Effective mass along ∇z from the ground state's density, in a tetragonal lattice with space group P4̄2₁c

In the infinite continuum, H = −∇² + (∇²√ρ)/√ρ has ground state √ρ, where

ρ = 1 + 0.3 C₁ + 0.25 C₂ + 0.6 C₃
C₁ = cos x cos z + cos y cos z
C₂ = cos x sin 2z − cos y sin 2z
C₃ = sin x sin y sin 2z

The coordinates are the phases of the reciprocal basis vectors, in which ∇² = ∂x² + ∂y² + 0.75∂z². For small k along ∇z the lowest band is φ|k|². Bound φ = m/m*, which is also a mean-field condensate's superfluid fraction at this density.

Bounds are rounded outwards (lower ones down, upper ones up). Percentages come from the printed numbers.

For periodic u, the state √ρ exp(iκ(z + u)) has energy κ²J, where J = ⟨ρ|∇(z + u)|²⟩ is a mean over the cell. The best u is exact to order κ², so φ = min J/0.75. Subdividing the cell proves 0.23 ≤ ρ ≤ 1.77, so φ ≥ 0.23. By Cauchy–Schwarz, any conserved current also gives a lower bound. A uniform one gives φ ≥ 1/⟨1/ρ⟩ ≥ 0.85, and straight streamlines (Leggett) the mean of each line's harmonic mean, φ ≥ 0.85. At fixed z, ρ averages to 1, so no u(z) improves on φ ≤ 1.

Any u has a residual r = ∇·ρ∇(z + u), and correcting it would lower J by exactly ⟨r (−∇·ρ∇)⁻¹ r⟩. Replacing ρ there by its extremes puts the minimum between J − R/0.23 and J − R/1.77, where R = ⟨r (−∇²)⁻¹ r⟩. These 15 waves are needed, with −∇²f = tf:

wave | t | mean square
f₁ = cos x sin z + cos y sin z | 1.75 | 1/2
f₂ = cos x cos 2z − cos y cos 2z | 4 | 1/2
f₃ = sin x sin y cos 2z | 5 | 1/8
f₄ = sin 2z | 3 | 1/2
f₅ = cos 2x cos z − cos 2y cos z | 4.75 | 1/2
f₆ = cos x cos y sin 2z | 5 | 1/8
f₇ = sin 2x sin y cos z + sin x sin 2y cos z | 5.75 | 1/4
f₈ = cos 2x sin 2z + cos 2y sin 2z | 7 | 1/2
f₉ = cos 2x cos 3z − cos 2y cos 3z | 10.75 | 1/2
f₁₀ = sin 2x sin y cos 3z + sin x sin 2y cos 3z | 11.75 | 1/4
f₁₁ = sin 4z | 12 | 1/2
f₁₂ = cos x cos y sin 4z | 14 | 1/8
f₁₃ = cos 2x sin 4z + cos 2y sin 4z | 16 | 1/2
f₁₄ = sin 2x sin y sin 4z − sin x sin 2y sin 4z | 17 | 1/4
f₁₅ = cos 2x cos 2y sin 4z | 20 | 1/8

∇z·∇C₁ = −0.75 f₁, ∇z·∇C₂ = 1.5 f₂ and ∇z·∇C₃ = 1.5 f₃. So u = 0 has r = −0.225 f₁ + 0.375 f₂ + 0.9 f₃ and R = 0.225²×(1/2)/1.75 + 0.375²×(1/2)/4 + 0.9²×(1/8)/5 ≈ 0.05229, giving 0.696 ≤ φ ≤ 0.961, which gains nothing from below. Next vary u in f₁, f₂ and f₃.

−∇·(C₁∇f₁) = (3/4) f₄ + (5/2) f₆ + (7/8) f₈
−∇·(C₂∇f₁) = (5/16) f₅ − (17/16) f₉
−∇·(C₃∇f₁) = (5/16) f₇ − (17/16) f₁₀
−∇·(C₁∇f₂) = (7/8) f₅ + (13/8) f₉
−∇·(C₂∇f₂) = 3 f₁₁ − 7 f₁₂ + 2 f₁₃
−∇·(C₃∇f₂) = 2 f₁₄
−∇·(C₁∇f₃) = (9/8) f₇ + (15/8) f₁₀
−∇·(C₂∇f₃) = (9/4) f₁₄
−∇·(C₃∇f₃) = (3/4) f₁₁ − f₁₃ + (5/4) f₁₅

With coefficients c₁, c₂ and c₃, J = 0.75 + 0.225 c₁ − 0.375 c₂ − 0.225 c₃ + 0.875 c₁² + 2 c₂² + 0.625 c₃². Near its minimum, u = −0.13 f₁ + 0.09 f₂ + 0.18 f₃ has J ≈ 0.6977 and
r = 0.0025 f₁ + 0.015 f₂ + 0.02925 f₄ − 0.01346875 f₅ + 0.0975 f₆ − 0.036375 f₇ + 0.034125 f₈ − 0.07840625 f₉ − 0.184125 f₁₀ − 0.1485 f₁₁ + 0.1575 f₁₂ + 0.063 f₁₃ − 0.20925 f₁₄ − 0.135 f₁₅.
Then R ≈ 0.00360 (its largest parts being 26% from f₁₁, 20% from f₁₀ and 18% from f₁₄), so 0.909 ≤ φ ≤ 0.928. The best u has the symmetry of ∇z·∇ρ, and all such waves up to a cutoff give:

symmetrized waves in u | J/0.75 ≤ | φ ≥ | φ ≤ | width/(1 − φ) | time
9 with t ≤ 5 | 0.930 | 0.910 | 0.928 | 24% | 1 ms
22 with t ≤ 10.75 | 0.930 | 0.912 | 0.927 | 20% | 11 ms
49 with t ≤ 18 | 0.9251 | 0.9224 | 0.9248 | 3.2% | 1 ms
111 with t ≤ 31.75 | 0.92444 | 0.92394 | 0.92437 | 0.57% | 3 ms
245 with t ≤ 53 | 0.924296 | 0.924230 | 0.924287 | 0.075% | 88 ms
469 with t ≤ 84 | 0.9242773 | 0.9242672 | 0.9242760 | 0.012% | 0.1 s

So 1.081927 ≤ m*/m ≤ 1.081939. Second order in ρ − 1 gives 1 − 0.05229/0.75, which is provably too high, by about 7.9% of 1 − φ. Along ∇x, φ lies in [0.9722, 0.9723], so that direction is lighter.

Changing the modulation gives:

ρ | second order | certified φ
1 + 0.15 C₁ + 0.125 C₂ + 0.3 C₃ | 0.9826 | [0.9822, 0.9823]
1 + 0.25 C₂ + 0.6 C₃ | 0.9496 | [0.9462, 0.9463]
1 + 0.3 C₁ + 0.6 C₃ | 0.9537 | [0.9505, 0.9506]
1 + 0.3 C₁ + 0.25 C₂ | 0.9573 | [0.9553, 0.9554]